Thermal magnetization of the spin-½ transverse-field Ising ferromagnet on the Cairo pentagonal lattice at T = 5

The infinite Cairo pentagonal lattice has sites A to F in each cell (x,y). The bonds are A–B, A–C, A–E(0,−1), B–C(1,0), B–D, B–F(0,−1), C–E, D–E, D–F, E–F(−1,0) and their translates, where a bare letter means cell 0. Each site has Pauli matrices X, Y, Z, and H is the sum of −XᵢXⱼ over bonds and −3 Zᵢ over sites. Bound ⟨Z₁⟩, where spin 1 is on A, in any equilibrium state at temperature T = 5 that has all of H's symmetries.

Bounds are rounded outwards (lower ones down, upper ones up), unless marked "about". Gaps come from the printed numbers.

In equilibrium no local operator a can lower the free energy, which gives the energy–entropy balance ⟨a†[H,a]⟩/T ≥ ⟨a†a⟩ ln(⟨a†a⟩/⟨aa†⟩). The right side is convex, and so at least its tangent (1 + t)⟨a†a⟩ − c⟨aa†⟩ whenever c ≥ eᵗ.

Number the nearby sites 2 = B, 3 = C, 4 = E(0,−1), 5 = C(1,0), 6 = D, 7 = F(0,−1). Then [H, X₁] = −6iY₁ and [H, Z₁] = 2iY₁X₂ + 2iY₁X₃ + 2iY₁X₄, and so on. Symmetry, with complex conjugation, reduces the averages needed below to m₁ = ⟨Z₁⟩, m₂ = ⟨X₁X₂⟩ and m₃ = ⟨X₁X₃⟩. Each inequality is scaled to whole numbers.

For a lower bound:
a = X₁ + iY₁ has ⟨a†a⟩ = 2 − 2m₁, ⟨aa†⟩ = 2 + 2m₁ and ⟨a†[H,a]⟩ = −12 + 12m₁ + 4m₂ + 2m₃, and with t = −1/4, c = 11/14 gives −163 + 383m₁ + 56m₂ + 28m₃ ≥ 0.
As no m exceeds 1 in size, m₁ ≥ 79/383, about 0.206.

For an upper bound:
a = X₁ − iY₁ has ⟨a†a⟩ = 2 + 2m₁, ⟨aa†⟩ = 2 − 2m₁ and ⟨a†[H,a]⟩ = 12 + 12m₁ + 4m₂ + 2m₃, and with t = 3/2, c = 9/2 gives 16 − 29m₁ + 2m₂ + m₃ ≥ 0.
As no m exceeds 1 in size, m₁ ≤ 19/29, about 0.655.

Imposing this for every a on k connected sites, at 12 equally spaced t up to ±1.375, with stationarity and positive density matrices on k + 1 sites, is a semidefinite program. Gaps are relative to the last interval's midpoint, 0.509.
k | shapes of k sites | unknown averages | m₁ ≥ | m₁ ≤ | gap | time
1 | 2 | 8 | 0.298 | 0.626 | 64% | 0.1 s
2 | 2 | 44 | 0.437 | 0.556 | 23% | 0.3 s
3 | 4 | 345 | 0.470 | 0.548 | 15% | 7 s

At k = 3, the range is [−0.987, 0.987] without the balance inequalities, [0.470, 0.968] with only the negative t, [0.335, 0.548] with only the positive t, and [0.465, 0.555] with four t up to ±1.125. Leaving out stationarity gives [0.452, 0.552]. At other temperatures, with the t spaced to suit, it is [0.145, 0.152] at T = 20, [0.276, 0.298] at T = 10, [0.654, 0.828] at T = 5/2 and [0.763, 0.962] at T = 5/4.